Two unequal rooms joined by two doors

The hard box 0 < x < 14, 0 < y < 7 has a thin hard wall at x = 8, open for 0 < y < 1 and 2 < y < 7. Bound the lowest levels of the continuum −∇².

Bounds, including those on the lowest level's shift, are rounded outwards (lower ones down, upper ones up). Gaps, percentages and the shift come from the printed numbers.

Without the wall, the first levels are 5π²/196 = 0.2518 and 2π²/49 = 0.4028. With the doors shut, the first is 113π²/3136 = 0.35563. At energy E, the mode sin qy with q = mπ/7 has κ = √(q² − E), and with unit value at the wall and zero at both ends, its slope drops there by D = κ(coth 8κ + coth 6κ).

Weinstein's method lowers the levels by relaxing ψ = 0 on the wall to the single condition ∫gψ dy = 0. Take g = 1 on (1, 1.25), 1 on (1.25, 1.75) and 3 on (1.75, 2), so that G = ∫g sin qy dy = [cos(q) + 2 cos(7q/4) − 3 cos(2q)]/q. At E = 0.29:

m | κ | D | G | G²/D ≤
1 | 0.29762i | −0.3777 | 0.9909 | −2.599
2 | 0.7181 | 1.436 | 1.438 | 1.441
3 | 1.234 | 2.468 | 1.122 | 0.511
4 | 1.7125 | 3.425 | 0.268 | 0.021
5 | 2.1784 | 4.357 | −0.611 | 0.086
6 | 2.6384 | 5.277 | −1.029 | 0.201
7 | 3.095 | 6.190 | −0.823 | 0.110
8 | 3.550 | 7.100 | −0.215 | 0.007
9 | 4.003 | 8.006 | 0.361 | 0.017
10 | 4.4556 | 8.911 | 0.553 | 0.035

The later terms add at most 0.165, for a total of at most −0.005. A negative total means that the constraint removes the one level below E, so λ₁ ≥ 0.29. From above, let ψ solve −∇²ψ = Eψ in each room. Across the doors it is piecewise linear, with 0 at the ends and 0 at 0.5, 2 at 2.5 and 3 at 4.5. Its transform is F = [−4 sin(2q) + 7/2 sin(5q/2) + 17/10 sin(9q/2)]/q². At E = 0.296:

m | κ | D | F | F²D ≤
1 | 0.30754i | −0.4659 | 7.734 | −27.86
2 | 0.7139 | 1.428 | −3.0935 | 13.67
3 | 1.2316 | 2.463 | −1.596 | 6.28
4 | 1.711 | 3.422 | −0.006 | 0.01
5 | 2.177 | 4.354 | 0.131 | 0.08
6 | 2.6373 | 5.275 | 0.539 | 1.54
7 | 3.094 | 6.188 | 0.527 | 1.72
8 | 3.549 | 7.098 | −0.182 | 0.24
9 | 4.0024 | 8.005 | −0.438 | 1.54
10 | 4.455 | 8.910 | −0.173 | 0.27

The later terms add at most 2.08, for a total of at most −0.43. This has the sign of ∫|∇ψ|² − Eψ², so λ₁ ≤ 0.296. With several functions of each kind the sums become matrices, whose negative eigenvalues count the levels. The first row below starts afresh, with a constant g on each piece of wall and a single hat function in each door, and later rows subdivide these, most finely near the wall's tips.

functions g, ψ | λ₁ | λ₂ | λ₃ | λ₄ | λ₁'s gap/shift | time
1, 2 | 0.287 to 0.308 | 0.4112 to 0.4189 | 0.672 to 0.687 | 0.922 to 0.943 | 33% | 70 ms
4, 5 | 0.2901 to 0.2944 | 0.4122 to 0.4139 | 0.6750 to 0.6793 | 0.922 to 0.935 | 6.7% | 80 ms
8, 12 | 0.29091 to 0.29173 | 0.4125 to 0.4129 | 0.6754 to 0.6763 | 0.9233 to 0.9247 | 1.3% | 0.1 s
18, 27 | 0.291158 to 0.291248 | 0.4126 to 0.4127 | 0.6756 to 0.6758 | 0.9234 to 0.9237 | 0.14% | 0.2 s

The shift of λ₁ from the shut room is 0.06438 to 0.06448, and the table divides by the first. That is 62% of what removing the wall would give, with 86% of it open.